Kerr modes with hopping on an infinite zigzag ladder

The a are boson annihilation operators, with no limit on the numbers n = a†a. H is the sum of h over all shifts of the site numbers by multiples of 2. Enclose the ground-state energy per cell, e₀, for
  (a) h = −2a₁†a₁ + a₁†²a₁² + a₂†²a₂² − (6a₂†a₁ + 6a₃†a₁ + 3a₁² + 4a₃†a₂ + 4a₄†a₂ + 8a₂² + h.c.)
  (b) h = 2a₁†a₁ − 8a₂†a₂ + a₁†²a₁² + 3a₂†²a₂² − (6a₂†a₁ + 4a₃†a₁ + 3a₁² + 4a₃†a₂ + 4a₄†a₂ + 2a₂² + h.c.)
  (c) h = 6a₁†a₁ + 4a₂†a₂ + a₁†²a₁² + a₂†²a₂² − (a₂†a₁ + 4a₃†a₁ + 2a₁² + a₃†a₂ + 6a₄†a₂ + 2a₂² + h.c.)
  (d) h = −8a₁†a₁ − 8a₂†a₂ + a₁†²a₁² + 3a₂†²a₂² − (4a₂†a₁ + 2a₃†a₁ + 6a₁² + 2a₃†a₂ + 4a₄†a₂ + 6a₂² + h.c.)

(a) With |A|² = A†A, put each term that changes the n's into a square:
  (3/10)|5a₁ − 4a₂|² = (15/2)a₁†a₁ + (24/5)a₂†a₂ − (6a₂†a₁ + h.c.)
  6|a₁ − a₃|² = 6a₁†a₁ + 6a₃†a₃ − (6a₃†a₁ + h.c.)
  (1/5)|4a₂ − 5a₃|² = (16/5)a₂†a₂ + 5a₃†a₃ − (4a₃†a₂ + h.c.)
  4|a₂ − a₄|² = 4a₂†a₂ + 4a₄†a₄ − (4a₄†a₂ + h.c.)
  (1/4)|−12 + a₁²|² = 36 + (1/4)a₁†²a₁² − (3a₁² + h.c.)
  (2/3)|−12 + a₂²|² = 96 + (2/3)a₂†²a₂² − (8a₂² + h.c.)
Since a†²a² = n(n − 1), what is left, up to shifts, is −132 and a function of each whole number n:
  (3/4)n₁(n₁ − 1) − (53/2)n₁ ≥ −495/2, at n₁ = 18
  (1/3)n₂(n₂ − 1) − 16n₂ ≥ −200, at n₂ = 24
The squares are nonnegative, so adding all this gives e₀ ≥ −1159/2 = −579.5.

For an upper bound, take coherent states with α = (4, 4) in every cell, which replace each a and a† by its α. Then ⟨h⟩ = −2·16 + 256 + 256 − 12·16 − 12·16 − 6·16 − 8·16 − 8·16 − 16·16 = −512.

Hence −579.5 ≤ e₀ ≤ −512, a gap of 13% of the trial energy's depth below the vacuum (at 0).

(b) Take
  (1/2)|3a₁ − 4a₂|² = (9/2)a₁†a₁ + 8a₂†a₂ − (6a₂†a₁ + h.c.)
  4|a₁ − a₃|² = 4a₁†a₁ + 4a₃†a₃ − (4a₃†a₁ + h.c.)
  (1/3)|4a₂ − 3a₃|² = (16/3)a₂†a₂ + 3a₃†a₃ − (4a₃†a₂ + h.c.)
  4|a₂ − a₄|² = 4a₂†a₂ + 4a₄†a₄ − (4a₄†a₂ + h.c.)
  (3/10)|−10 + a₁²|² = 30 + (3/10)a₁†²a₁² − (3a₁² + h.c.)
  (2/5)|−5 + a₂²|² = 10 + (2/5)a₂†²a₂² − (2a₂² + h.c.)
What is left, up to shifts, is −40 and
  (7/10)n₁(n₁ − 1) − (27/2)n₁ ≥ −72, at n₁ = 10
  (13/5)n₂(n₂ − 1) − (88/3)n₂ ≥ −98, at n₂ = 6
So e₀ ≥ −210.

For an upper bound, take coherent states with α = (3.2, 2.4) in every cell. Then ⟨h⟩ = 2·10.24 − 8·5.76 + 104.8576 + 3·33.1776 − 12·7.68 − 8·10.24 − 6·10.24 − 8·7.68 − 8·5.76 − 4·5.76 = −187.2896.

Hence −210 ≤ e₀ ≤ −187.2896, a gap of 12% of the trial energy's depth below the vacuum (at 0).

(c) Take
  |a₁ − a₂|² = a₁†a₁ + a₂†a₂ − (a₂†a₁ + h.c.)
  4|a₁ − a₃|² = 4a₁†a₁ + 4a₃†a₃ − (4a₃†a₁ + h.c.)
  |a₂ − a₃|² = a₂†a₂ + a₃†a₃ − (a₃†a₂ + h.c.)
  6|a₂ − a₄|² = 6a₂†a₂ + 6a₄†a₄ − (6a₄†a₂ + h.c.)
  (1/2)|−4 + a₁²|² = 8 + (1/2)a₁†²a₁² − (2a₁² + h.c.)
  (2/7)|−7 + a₂²|² = 14 + (2/7)a₂†²a₂² − (2a₂² + h.c.)
What is left, up to shifts, is −22 and
  (1/2)n₁(n₁ − 1) − 4n₁ ≥ −10, at n₁ = 4
  (5/7)n₂(n₂ − 1) − 10n₂ ≥ −40, at n₂ = 7
So e₀ ≥ −72.

For an upper bound, take coherent states with α = (2, 2.5) in every cell. Then ⟨h⟩ = 6·4 + 4·6.25 + 16 + 39.0625 − 2·5 − 8·4 − 4·4 − 2·5 − 12·6.25 − 4·6.25 = −63.9375.

Hence −72 ≤ e₀ ≤ −63.9375, a gap of 13% of the trial energy's depth below the vacuum (at 0).

(d) Take
  (2/3)|2a₁ − 3a₂|² = (8/3)a₁†a₁ + 6a₂†a₂ − (4a₂†a₁ + h.c.)
  2|a₁ − a₃|² = 2a₁†a₁ + 2a₃†a₃ − (2a₃†a₁ + h.c.)
  (1/3)|3a₂ − 2a₃|² = 3a₂†a₂ + (4/3)a₃†a₃ − (2a₃†a₂ + h.c.)
  4|a₂ − a₄|² = 4a₂†a₂ + 4a₄†a₄ − (4a₄†a₂ + h.c.)
  (1/2)|−12 + a₁²|² = 72 + (1/2)a₁†²a₁² − (6a₁² + h.c.)
  |−6 + a₂²|² = 36 + a₂†²a₂² − (6a₂² + h.c.)
What is left, up to shifts, is −108 and
  (1/2)n₁(n₁ − 1) − 16n₁ ≥ −136, at n₁ = 16
  2n₂(n₂ − 1) − 25n₂ ≥ −91, at n₂ = 7
So e₀ ≥ −335.

For an upper bound, take coherent states with α = (3.5, 2.5) in every cell. Then ⟨h⟩ = −8·12.25 − 8·6.25 + 150.0625 + 3·39.0625 − 8·8.75 − 4·12.25 − 12·12.25 − 4·8.75 − 8·6.25 − 12·6.25 = −306.75.

Hence −335 ≤ e₀ ≤ −306.75, a gap of 9.2% of the trial energy's depth below the vacuum (at 0).